Bose–Hubbard model on the breathing kagome lattice at filling 1

Each site of the infinite breathing kagome lattice (up and down triangles share corners) holds any number of bosons, n = b†b. A site has 2 up bonds and 2 down bonds.
H = −Σ_up K_ij − 3 Σ_down K_ij + Σ u_i, with K_ij = b_i†b_j + h.c. and u = 30n(n − 1).
Bound e, the lowest energy per site at mean density ⟨n⟩ = 1.

Bounds and percentage ranges are rounded outwards (lower ends down, upper ends up). Gaps and other percentages come from the printed numbers.

Anderson's bound writes H as a sum of overlapping cluster Hamiltonians h, each at least its lowest level. A chemical potential handles the density: replacing u by v = u − 4n shifts e by −4. Each h conserves N = Σ n, so small N can be diagonalized (levels at or near the minimum are rounded down, to certified floors). For the tail of large N, h is bounded by a sum of one-site floors, since ±K_ij ≤ n_i + n_j.
An up bond has h = −K₁₂ + (1/8)(v₁ + v₂). On |1, 1⟩, |2, 0⟩ (symmetrized) it is [−1, −2; −2, 13/2]. For N = 0…2 the lowest levels are 0, −1.5001, −1.5001. For whole n the floor is 3.75n² − 5.25n ≥ 5n − 6.5 on each end, so h ≥ 5N − 13, which is at least 2 from N = 3 on.
A down bond has 3 times the h of an up bond.
So e ≥ 4 − 1.5001 − 4.5003 ≥ −2.001.

For the star of bonds around a site, let h be 0.81u − 22.4n at the centre, plus the mean of 0.02u − 0.16n − K over its 2 up neighbours, plus the mean of 0.17u − 3.95n − 3K over its 2 down neighbours. For N = 0…8 the lowest levels are 0, −22.64, −25.104, −27.09, −27.261, −27.3508, −26.967, −26.439, −25.506, and none is below −24.382 from there to N = 13. For whole n the floor is 24.3n² − 50.7n ≥ 2n − 28.4 on the centre, 0.3n² − 0.88n ≥ 2n − 6.9 on each of 2 tips and 2.55n² − 6.025n ≥ 2n − 5.85 on each of 2 tips, so h ≥ 2N − 53.9, which is at least −25.9 from N = 14 on. The stars add up to H with u replaced by u − 26.51n, so e ≥ 26.51 − 27.3508 ≥ −0.841.

Trial states bound e from above. The best Gutzwiller product of one-site states that was found has n = 1. On-site energy 0 and hopping 0 give e ≤ 0.000. Products of clusters of 2 sites, holding 1/6 of the up bonds and 1/3 of the down bonds, give −0.209. Those of 3 sites, holding all the down bonds, give −0.682.

In the table, a cluster's bonds first have equal weights within a class, each with its share of its ends. Then each u, n and bond gets its own weight. The chemical potential is optimized for every entry. Sectors up to the listed N are certified one by one, on symmetric states, which hold the lowest level by Perron–Frobenius. A double star is a bond and every bond that touches it. A star's rim is the bonds among its tips. 'With all neighbours' adds every adjacent site, and all bonds among them. An asterisk means that the tail's floor is reached, so a higher N could do better. Gaps from the reweighted bounds to −0.682 are relative to T = 1.43, the size of the hopping energy in the cluster product.
clusters | sites | N ≤ | states in the largest sector | e ≥ (equal) | e ≥ (reweighted) | gap | seconds
bonds | 2, 2 | 24 | 13 | −2.001 | −2.001 | 92% | 0.1
triangles | 3, 3 | 6 | 7 | −1.250 | −1.250 | 40% | 0.04
stars | 5 | 14 | 960 | −1.018 | −0.841 | 11% | 0.9
stars with their rims | 5 | 14 | 960 | −1.022 | −0.834 | 11% | 1
double stars | 7, 7 | 19 | 28448 | −0.947 | −0.799* | 8.2% | 49
bonds with all neighbours | 7, 7 | 19 | 28448 | −0.968 | −0.799* | 8.2% | 49
triangles with all neighbours | 9, 9 | 16 | 26598 | −0.954 | −0.775* | 6.5% | 30

For the triangles with all neighbours, leaving the weights of n, of u or of the bonds unoptimized gives −0.871, −0.914 or −0.947. With all weights free, also making equivalent sites agree on every P(n) up to n = 4 gives −0.774. Thus −0.774 ≤ e ≤ −0.682, and the Gutzwiller bound is too high by 47% to 55% of T.

With the hopping scaled by s, using reweighted stars with their rims:
s | e ≥ | Gutzwiller e ≤ | its largest |⟨b⟩|
1/4 | −0.045 | 0.000 | 0
1/2 | −0.187 | 0.000 | 0
3/4 | −0.444 | 0.000 | 0
5/4 | −1.375 | 0.000 | 0
3/2 | −2.078 | −0.201 | 0.47
2 | −3.977 | −1.717 | 0.71
As e is concave in s, the true hopping energy at s = 1 is at least (−1.375 + 0.682)/0.25 = −2.772 and at most (−0.682 + 0.187)/0.5 = −0.99.